Free energy of a mixed-spin Heisenberg cluster of six sites

Quantum spins a, b, c of size 3/2 and d, e, f of size 1/2 have H = ΣJ S·S′ = a·e + b·f + c·d + d·e + d·f + e·f. With ħ and Boltzmann's constant 1, bound F = −T ln Z at T = 1.

Bounds are rounded outwards (lower ones down, upper ones up), and the gaps between them come from the printed numbers.

There are 4³ × 2³ = 512 states. With X = S(S + 1) = 15/4 and 3/4, the means mₙ of Hⁿ over them are m₁ = 0, m₂ = ΣJ²XX′/3 = (3×(3/4)×(15/4) + 3×(3/4)²)/3 = 27/8 and, with one triangle, def, m₃ = (2/3)ΣΠ(JX) − ΣJ³XX′/6 = (2/3)(27/64) − (81/8)/6 = −45/32. Exact integer traces give the next ones as 837/32, −135/4, 71019/256, −646065/1024.

Adding angular momenta, e·(a + f) ≥ −3/2, b·f ≥ −5/4 and d·(c + e + f) ≥ −7/4, so H ≥ −9/2. Parallel spins give the ceiling 3.

Z/512 is the mean over the spectrum of φ(x) = exp(−x), whose derivatives alternate in sign. A Gauss, Radau or Lobatto rule replaces the spectrum by a few weighted nodes with the same first K moments. It fixes none, one or both of those two ends as nodes, and the others are the roots of an orthogonal polynomial. By Hermite's remainder it overestimates Z if it has a node at −9/2, and otherwise underestimates it.
K = 2: Radau gives (1/7) φ(−9/2) + (6/7) φ(3/4) ≈ 12.86 + 0.40, so F ≥ −8.824.
   Radau gives (8/11) φ(−9/8) + (3/11) φ(3) ≈ 2.2402 + 0.0136, so F ≤ −7.050.
K = 3: Lobatto gives (11/149) φ(−9/2) + 0.7278 φ(−13/36) + (24/121) φ(3) ≈ 6.646 + 1.044 + 0.010, so F ≥ −8.280.
   Gauss, from the roots of 24x² + 10x − 81, gives 0.44366 φ((−5 − √1969)/24) + 0.5563 φ((−5 + √1969)/24) ≈ 3.471 + 0.108, so F ≤ −7.513.
K = 4: Radau, from the roots of 128x² − 108x − 311, gives (121/2767) φ(−9/2) + 0.5421 φ(−1.193) + 0.4142 φ(2.037) ≈ 3.936 + 1.787 + 0.054, so F ≥ −7.993.
   Radau, from the roots of 16x² + 36x − 21, gives 0.26175 φ((−9 − √165)/8) + 0.5954 φ((−9 + √165)/8) + (1/7) φ(3) ≈ 4.016 + 0.368 + 0.007, so F ≤ −7.717.
K = 5: Lobatto, from the roots of 2068x² + 1710x − 3777, gives 0.029576 φ(−9/2) + 0.3778 φ(−1.827) + 0.4772 φ(0.9998) + 0.1154 φ(3) ≈ 2.662 + 2.348 + 0.176 + 0.006, so F ≥ −7.886.
   Gauss, from the roots of 3872x³ + 4944x² − 27948x − 11241, gives 0.1561 φ(−3.232) + 0.5397 φ(−0.3840) + 0.3042 φ(2.339) ≈ 3.954 + 0.792 + 0.029, so F ≤ −7.801.
K = 6: Radau, from the roots of 12284x³ − 2378x² − 73425x + 8225, gives 0.02060 φ(−9/2) + 0.24258 φ(−2.4062) + 0.4868 φ(0.1118) + 0.2500 φ(2.488) ≈ 1.854 + 2.691 + 0.435 + 0.021, so F ≥ −7.848.
   Radau, from the roots of x³ + 3.0031x² − 3.3340x − 5.1688, gives 0.10606 φ(−3.5327) + 0.4466 φ(−0.9735) + 0.3557 φ(1.503) + 0.09163 φ(3) ≈ 3.629 + 1.182 + 0.079 + 0.005, so F ≤ −7.826.

Twenty traces took 0.09 s. Gaps are relative to −T ln 512 − F, which is 1.60 at the last row's midpoint, and K = 11 is skipped.
K | F ≥ | F ≤ | gap
6 | −7.848 | −7.826 | 1.4%
7 | −7.8396 | −7.8346 | 0.31%
8 | −7.83662 | −7.83573 | 0.056%
9 | −7.83603 | −7.83590 | 0.0081%
10 | −7.835950 | −7.835931 | 0.0012%
12 | −7.83593570 | −7.83593543 | 1.7×10⁻⁵%
For the lower bound at K = 6, the bond-by-bond floor −6 gives −7.874, and the floor −4.06 from a certified diagonalization gives −7.841.

The susceptibility has χT = tr M²e^(−H/T)/Z, with M = ΣSᶻ. The same rules bound that trace, on the spectrum weighted by M², and it is divided by the opposite bound on Z. The mean of M² over all states is ΣX/3 = 9/2, that of M²H is (2/9)ΣJXX′ = 9/4, and higher powers of H give 129/8, 483/32, 7473/64, 21621/256. With K = 12:
T | F ≥ | F ≤ | χT ≥ | χT ≤
4 | −25.385 | −25.384 | 3.969 | 3.970
2 | −13.335 | −13.334 | 3.504 | 3.505
1 | −7.836 | −7.835 | 2.767 | 2.768
1/2 | −5.630 | −5.629 | 1.985 | 1.987
1/4 | −4.764 | −4.758 | 1.52 | 1.63